Spin-1 Ising chain, with J₁, J₂, K₁, W and D

An infinite chain has spins S = 0 or ±1. The energy is the sum over i of w = J₁Sᵢ₋₁Sᵢ + J₂Sᵢ₋₂Sᵢ + K₁Sᵢ₋₁²Sᵢ² + WSᵢ₋₂Sᵢ₋₁Sᵢ + DSᵢ². Bound the least energy per site, E₀, over all sequences, for (J₁, J₂, K₁, W, D) = (3, 3, 1, 1, 1), (−1, 2, 2, −1, −2) and (3, 3, 1, 1, −1).

A sequence is a walk v → v′ on 9 states, the last two symbols, and w(x) is the cost of appending x. For any function u, u(v′) − u(v) telescopes, so E₀ ≥ min [w + u(v′) − u(v)] over all steps. Any cycle's mean cost is an upper bound, and the best u reaches the minimum mean cycle.

For (3, 3, 1, 1, 1), no step is cheaper than appending − to ++, so E₀ ≥ −3 − 3 + 1 − 1 + 1 = −5. Howard's policy iteration chooses one step p from each state, at first the cheapest. It keeps the best cycle, reroutes the states that miss it, and solves u(v) = w − (cycle mean) + u(v′) along p. The next round takes the steps of least w + u(v′). The table gives each round's p, after rerouting, and its u.

v | w(+) | w(0) | w(−) | p₁ | u₁ | p₂ | u₂ | p₃ | u₃ | p₄ | u₄
++ | 9 | 0 | −5 | 0 | 1 | − | −3 | − | 0 | − | 0
+0 | 4 | 0 | −2 | − | 0 | − | 0 | − | 13/7 | − | 13/7
+− | 1 | 0 | 3 | 0 | 1 | 0 | 1 | 0 | 26/7 | 0 | 26/7
0+ | 5 | 0 | −1 | 0 | 1 | 0 | 1 | 0 | 22/7 | 0 | 22/7
00 | 1 | 0 | 1 | + | 3 | + | 3 | + | 38/7 | − | 34/7
0− | −1 | 0 | 5 | + | 1 | + | 1 | + | 18/7 | + | 18/7
−+ | 1 | 0 | 3 | 0 | 1 | 0 | 1 | + | 16/7 | + | 16/7
−0 | −2 | 0 | 4 | + | 0 | + | 0 | + | 17/7 | + | 17/7
−− | −3 | 0 | 7 | + | −1 | + | −1 | + | 4/7 | + | 4/7

Gaps are relative to the full range of the energy per site, from the minimum to the maximum mean cycle, 72/7.
Round 1: repeating (−+0) gives E₀ ≤ −1. The worst step, ++ → +−, gives E₀ ≥ −5 + 1 − 1 = −5, a gap of 39%.
Round 2: repeating (−+0) gives E₀ ≤ −1. The worst step, −+ → ++, gives E₀ ≥ 1 − 3 − 1 = −3, a gap of 19%.
Round 3: repeating (−0+0−++) gives E₀ ≤ −9/7. The worst step, 00 → 0−, gives E₀ ≥ 1 + 18/7 − 38/7 = −13/7, a gap of 5.6%.
Round 4: repeating (−0+0−++) gives E₀ ≤ −9/7. Take u = u₄. Then no excess Δ = w + u(v′) − u(v) + 9/7 is negative:

v | u | Δ(+) | Δ(0) | Δ(−)
++ | 0 | 72/7 | 22/7 | 0
+0 | 13/7 | 46/7 | 30/7 | 0
+− | 26/7 | 6/7 | 0 | 8/7
0+ | 22/7 | 22/7 | 0 | 6/7
00 | 34/7 | 4/7 | 9/7 | 0
0− | 18/7 | 0 | 8/7 | 30/7
−+ | 16/7 | 0 | 6/7 | 40/7
−0 | 17/7 | 0 | 26/7 | 38/7
−− | 4/7 | 0 | 22/7 | 58/7

Δ vanishes along 0− → −+ → ++ → +− → −0 → 0+ → +0 → 0−, which repeats (++−0+0−), so E₀ = (3K₁ + 5D − J₁ − 4J₂ − 2W)/7 = −9/7. No other cycle ties. A cheapest fault, …(++−0+0−) +0− (++−0+0−)…, pays 6/7 on −+ → +0. Now vary W alone. As E₀ is concave, certificates at the crossings and limits (not shown) prove the whole table.

a ground state | E₀ | range
(+−−) | W | W ≤ −7/5
(+0−0+−−) | (2W − 7)/7 | −7/5 ≤ W ≤ 0
(++−0+0−) | (−7 − 2W)/7 | 0 ≤ W ≤ 7/5
(++−) | −W | W ≥ 7/5

For (−1, 2, 2, −1, −2), no step is cheaper than appending − to +0, so E₀ ≥ −2 − 2 = −4.

v | w(+) | w(0) | w(−) | p₁ | u₁ | p₂ | u₂ | p₃ | u₃
++ | 0 | 0 | 0 | + | 0 | 0 | 9/5 | − | 2
+0 | 0 | 0 | −4 | − | −9 | − | 0 | − | 0
+− | 4 | 0 | −4 | − | −8 | − | −4/5 | − | 0
0+ | −1 | 0 | 1 | + | −1 | 0 | 9/5 | 0 | 2
00 | −2 | 0 | −2 | + | −3 | − | 2 | + | 2
0− | 1 | 0 | −1 | − | −5 | − | 11/5 | 0 | 2
−+ | −2 | 0 | 2 | + | −2 | 0 | 9/5 | + | 2
−0 | −4 | 0 | 0 | + | −5 | + | −2/5 | + | 0
−− | −2 | 0 | 2 | + | −4 | 0 | 7/5 | 0 | 2

Gaps are relative to the full range, 5.
Round 1: repeating (+) gives E₀ ≤ 0. The worst step, ++ → +0, gives E₀ ≥ −9, a gap of 180%.
Round 2: repeating (−−0+0) gives E₀ ≤ −9/5. A worst step, ++ → +−, gives E₀ ≥ −4/5 − 9/5 = −13/5, a gap of 16%.
Round 3: repeating (−0+0) gives E₀ ≤ −2. Take u = u₃. Then no excess Δ = w + u(v′) − u(v) + 2 is negative:

v | u | Δ(+) | Δ(0) | Δ(−)
++ | 2 | 2 | 0 | 0
+0 | 0 | 4 | 4 | 0
+− | 0 | 8 | 2 | 0
0+ | 2 | 1 | 0 | 1
00 | 2 | 0 | 2 | 0
0− | 2 | 3 | 0 | 1
−+ | 2 | 0 | 0 | 2
−0 | 0 | 0 | 4 | 4
−− | 2 | 0 | 0 | 4

Δ vanishes along −− → −+ → ++ → +− → −−, which repeats (++−−), so E₀ = K₁ + D − J₂ = −2. The only other such cycle, (+0−0), shares no state with it, so there is no residual entropy. Now vary W alone.

a ground state | E₀ | range
(+−−) | (3W − 1)/3 | W ≤ −26/15
(+0−0+−−) | (2W − 11)/7 | −26/15 ≤ W ≤ −3/2
(++−−) | −2 | −3/2 ≤ W ≤ 3/2
(++−0+0−) | (−11 − 2W)/7 | 3/2 ≤ W ≤ 26/15
(++−) | (−1 − 3W)/3 | W ≥ 26/15

For (3, 3, 1, 1, −1), no step is cheaper than appending − to ++, so E₀ ≥ −3 − 3 + 1 − 1 − 1 = −7.

v | w(+) | w(0) | w(−) | p₁ | u₁ | p₂ | u₂
++ | 7 | 0 | −7 | − | 0 | − | 0
+0 | 2 | 0 | −4 | − | 1 | − | 1
+− | −1 | 0 | 1 | + | 4 | + | 4
0+ | 3 | 0 | −3 | − | 4 | − | 4
00 | −1 | 0 | −1 | + | 6 | − | 4
0− | −3 | 0 | 3 | + | 2 | + | 2
−+ | −1 | 0 | 1 | + | 2 | + | 2
−0 | −4 | 0 | 2 | + | 3 | + | 3
−− | −5 | 0 | 5 | + | 0 | + | 0

Gaps are relative to the full range, 10.
Round 1: repeating (−++) gives E₀ ≤ −3. The worst step, 00 → 0−, gives E₀ ≥ −1 + 2 − 6 = −5, a gap of 20%.
Round 2: repeating (−++) gives E₀ ≤ −3. Take u = u₂. Then no excess Δ = w + u(v′) − u(v) + 3 is negative:

v | u | Δ(+) | Δ(0) | Δ(−)
++ | 0 | 10 | 4 | 0
+0 | 1 | 8 | 6 | 0
+− | 4 | 0 | 2 | 0
0+ | 4 | 2 | 0 | 0
00 | 4 | 2 | 3 | 0
0− | 2 | 0 | 4 | 4
−+ | 2 | 0 | 2 | 6
−0 | 3 | 0 | 4 | 4
−− | 0 | 0 | 6 | 8

Δ vanishes along +− → −+ → ++ → +−, which repeats (++−), so E₀ = (3K₁ + 3D − J₁ − J₂ − 3W)/3 = −3. Other cycles, such as (++−−), have no excess either. In all, 5 steps on 4 states lie on such cycles. The largest eigenvalue of their adjacency matrix is the root 1.2207 of x⁴ − x − 1, whose logarithm, 0.199, is the residual entropy per site. Now vary D alone.

a ground state | E₀ | range
(++−) | D − 2 | D ≤ 0
(++−0+0−) | (5D − 14)/7 | 0 ≤ D ≤ 7/3
(+0−0) | (D − 3)/2 | 7/3 ≤ D ≤ 3
(0) | 0 | D ≥ 3